The lowest [3,1]S level of four electrons on a many-valley donor of charge 17, from its neighbours in Z

In an isotropic effective-mass model, four electrons with spin and valley labels are bound to a fixed charge Z = 17. In the continuum and in effective hartree, H = Σᵢ(pᵢ²/2 − 17/rᵢ) + Σᵢ<ⱼ 1/rᵢⱼ. The sector [3,1]S has an orbital function of Young symmetry [3,1] (three electrons can share an orbital, but not four), L = 0 and even parity, with multiplets at E₁ ≤ E₂ ≤ …. Separate calculations give lower bounds on E₁ for two other values of the attracting charge Z, and for each a trial state with kinetic energy at most T, ⟨Σ1/rᵢ⟩ at least A and repulsion at most B:
Z | E₁ ≥ | T | A | B
10 | −139.0926 | 139.0921 | 30.0162 | 21.9787
18 | −483.2276 | 483.2265 | 56.0170 | 41.8542
What do these prove about E₁ at Z = 17, with no new integrals?

Bounds are rounded outwards (lower ones down, upper ones up), with square roots rounded up and E₁/Z² down. Gaps come from the printed bounds.

E₁ is a minimum over states, so each row gives an upper bound T − 17A + B. Shrinking all lengths by s makes that s²T − s(17A − B), whose least value is −(17A − B)²/(4T).
From Z = 10: 17A − B = 488.2967, so E₁ ≤ −349.2046 as it stands, and E₁ ≤ −428.5535 at s ≈ 1.7553.
From Z = 18: 17A − B = 910.4348, so E₁ ≤ −427.2083 as it stands, and E₁ ≤ −428.8317 at s ≈ 0.9420.

Without repulsion the sector begins with 1s³2s at −469.625, so E₁ ≥ −(13/8)Z² ≥ −469.625. Gaps below are measured from −428.8317, relative to the 40.7933 between these two.

1. In lengths 1/Z, H/Z² has a unit attracting charge and a positive repulsion of strength 1/Z. So E₁/Z² can only rise as Z falls, and E₁ ≥ (17/18)² × (−483.2276) ≥ −431.0271, a gap of 5.4%.
2. A minimum of linear functions of Z is concave, and lies above its chords. As 17 = (1/8)·10 + (7/8)·18, E₁ ≥ (1/8)(−139.0926) + (7/8)(−483.2276) ≥ −440.2108, a gap of 28%. Even −(13/8)Z² alone would lose (13/8) × 7 × 1 = 11.4 to this chord, against the 11.4 lost here.
3. Likewise E₁/Z² is concave in 1/Z. As 1/17 = (5/68)/10 + (63/68)/18, E₁ ≥ 289[(5/68)(−1.3909260) + (63/68)(−1.4914433)] ≥ −428.8912, a gap of 0.15%.
4. By the dilation above, √(−E₁) is a maximum of the linear functions (ZA − B)/(2√T), so it's convex in Z. Then √(−E₁) ≤ (1/8) × 11.793753 + (7/8) × 21.982439, and E₁ ≥ −428.8567, a gap of 0.061%.
5. Its slope never exceeds the limit √(13/8), so Z = 10 alone gives √(−E₁) ≤ 11.793753 + 7 × 1.274755, and E₁ ≥ −429.1957, a gap of 0.89%.

Thus −428.8567 ≤ E₁ ≤ −428.8317, by step 4. Uncertified, an interpolation of separate variational energies at Z = 4, 6, 10 and 18 gives E₁ ≈ −428.8346, and step 4 with those energies as inputs gives −428.8557. So of the gap of 0.0250, about 0.0029 is in the borrowed trial state, 0.0211 in the chord and 0.0010 in the given lower bounds.